Ground-state conditions on ⟨Z⟩ for the spin-1/2 XY model in a field on the pendant-spin square-octagon lattice, J = (1, 1, 1), h = 1

Spins 1/2 with Pauli matrices X, Y, Z sit on the infinite square-octagon lattice with one extra site hanging from every site. Its 2D cell has eight sites (A1 to A4, B1 to B4), and A3(0,−1) is A3 shifted by (0,−1) cells. Each cell's ten bonds form three symmetry classes:
class 1, J₁ = 1: A1–A2, A1–A4, A2–A3, A3–A4 (making squares)
class 2, J₂ = 1: A1–A3(0,−1), A2–A4(−1,0) (making dimers)
class 3, J₃ = 1: A1–B1, A2–B2, A3–B3, A4–B4 (to the pendant sites, making dimers)
H = Σ J (XᵢXⱼ + YᵢYⱼ) − h Σ Zᵢ counts each bond once, with h = 1. Bound m(A), the mean of ⟨Z⟩ over the A sites, from both sides, for every periodic state that has the least energy per site, e.

Bounds and ranges are rounded outwards (lower ends down, upper ends up), and a tiny safety margin can shift even round values. Widths and percentages come from the printed numbers.

Let t₁, t₂, t₃ be the means of ⟨XX + YY⟩ over each class and m(A), m(B) those of ⟨Z⟩ over each letter's sites. Then e = 0.5 t₁ + 0.25 t₂ + 0.5 t₃ − 0.5 m(A) − 0.5 m(B). Averaged over spin rotations about z, a bond has ⟨XX⟩ = ⟨YY⟩ = t/2. A ground state is stationary, ⟨[H, O]⟩ = 0 for any local O. It is also stable, ⟨P†[H, P]⟩ ≥ 0, as no local operator P can lower its energy (Bratteli–Kishimoto–Robinson). Both conditions are linear in the state, so they survive averaging over symmetries.

Call A1 site 0 and its neighbours A2, A4, A3(0,−1), B1 sites 1 to 4. Then
  [H, X₀]/2i = −Y₀ − Z₀Y₁ − Z₀Y₂ − Z₀Y₃ − Z₀Y₄
  [H, Y₀]/2i = X₀ + Z₀X₁ + Z₀X₂ + Z₀X₃ + Z₀X₄
For P = aX₀ + ibY₀, stability reads a²(m(A) − t₁ − 0.5 t₂ − 0.5 t₃) + 2ab(−1) + b²(m(A) − t₁ − 0.5 t₂ − 0.5 t₃) ≥ 0 for all real a and b. In particular a = ±b gives 2m(A) − 2t₁ − t₂ − t₃ − 2 ≥ 0 and 2m(A) − 2t₁ − t₂ − t₃ + 2 ≥ 0.

Any state bounds e from above. These repeat a unit along the given cell vectors, perhaps with commuting or disjoint gates on top, so that interval arithmetic can evaluate them on the infinite lattice.
optimized unit | repeated by | e ≤
16 unentangled spins | (1,1) (1,−1) | −1.5244
16 spins with 20 commuting gates exp(−iθSᶻSᶻ), one a bond, in local axes | (1,1) (1,−1) | −1.6249
one 16-site cluster | (1,1) (1,−1) | −1.6290
one 16-site cluster joined by three 4-site gates | (1,1) (1,−1) | −1.6463

The matrix ⟨P†Q⟩ over any list of operators is positive semidefinite in every state. A ground state averaged over symmetries keeps its energy, so entries can be equated under translations and 8 point operations, and many vanish or coincide by spin symmetries and time reversal. Optimizing over the remaining entries, or moments, is a semidefinite program, whose dual certificate is verified in interval arithmetic. Lists are centred on A1 and B1, with 1 included, and reach is the sum of an operator's sites' distances from the centre, in bonds. This positivity uses X, Y, Z to reach 3 (78+39); H's own bond strings to reach 3 (26+8); other Pauli strings on bonds to reach 3 (91+28); products of spins two steps apart to reach 2 (126+27). Stability uses X, Y, Z to reach 2 (39+15); bond strings to reach 1 (36+9). The equations come from those short products O of two listed operators whose commutator needs no new moment. Each row minimizes and maximizes m(A), and also e where no trial energy is assumed.
row | constraints | moments | equations | m(A) | width, of the possible 2 | e | seconds for m(A)
1 | positivity, and e at most the unentangled state's | 1444 | 0 | −0.209 to 0.571 | 39% | ≥ −1.6892 | 6
2 | positivity, and e at most the best trial state's | 1444 | 0 | −0.019 to 0.375 | 20% | ≥ −1.6892 | 5
3 | positivity and stationarity, with no trial state | 1444 | 71 | −1.000 to 1.000 | 100% | −1.6874 to 1.6874 | 4
4 | row 3, and stability for P on one site | 1444 | 71 | −0.314 to 1.000 | 66% | −1.6874 to −0.9999 | 4
5 | row 3, and stability for sums of one-site operators | 1444 | 71 | −0.127 to 0.689 | 41% | −1.6874 to −1.0000 | 4
6 | row 5, with bond strings in those sums | 1444 | 71 | 0.020 to 0.544 | 26% | −1.6874 to −1.1138 | 6
7 | row 6 without stationarity | 1444 | 0 | −0.036 to 0.549 | 29% | −1.6888 to −1.0857 | 5
8 | row 6, and e at most the best trial state's | 1444 | 71 | 0.077 to 0.307 | 12% | ≥ −1.6874 | 6
9 | row 8 with longer lists | 3019 | 191 | 0.097 to 0.280 | 9.2% | ≥ −1.6823 | 46

Row 9 takes H's own bond strings to reach 5 (54+26); three-spin products to reach 2 (162+0) for positivity and X, Y, Z to reach 3 (78+39) for stability. The trial energy alone (row 2) leaves a window of 0.394, stability and stationarity alone (row 6) leave 0.524, and together (row 8) they leave 0.23. With no wavefunction at all, the conditions prove e ≤ −1.1138, which is weaker than even the unentangled state.

The rows' certificates aren't printed. Row 9 gives the best lower bound on e, and a trial state the best upper one. So −1.6823 ≤ e ≤ −1.6463, which is 0.1219 to 0.1579 below the unentangled state's −1.5244. Diagonalizing 16 sites with periods (1,1) (1,−1) gives an uncertified −1.6801.
The result is 0.097 ≤ m(A) ≤ 0.280, from row 9. The unentangled state has 0.269, and the best trial state has 0.192. Row 8 also bounds other symmetry-averaged means:
mean | proved range
t₁ | −1.155 to −0.905
t₂ | −1.222 to −0.739
t₃ | −1.139 to −0.611
XX on A1–A3 (2 steps apart) | 0.284 to 0.525
XX on A1–B2 (2 steps apart) | 0.241 to 0.428
XX on A1–B3 (3 steps apart) | −0.442 to −0.159

At other fields, row 6 needs no trial state to give:
h | m(A) | e | width of e's range, relative to its lower end
0.25 | −0.077 to 0.194 | −1.4686 to −1.0192 | 31%
0.5 | −0.048 to 0.302 | −1.5137 to −1.0262 | 32%
0.75 | −0.023 to 0.423 | −1.5880 to −1.0455 | 34%
1.25 | 0.072 to 0.644 | −1.8063 to −1.2737 | 29%
1.5 | 0.126 to 0.720 | −1.9413 to −1.5007 | 23%
2 | 0.277 to 0.839 | −2.2527 to −2.0013 | 11%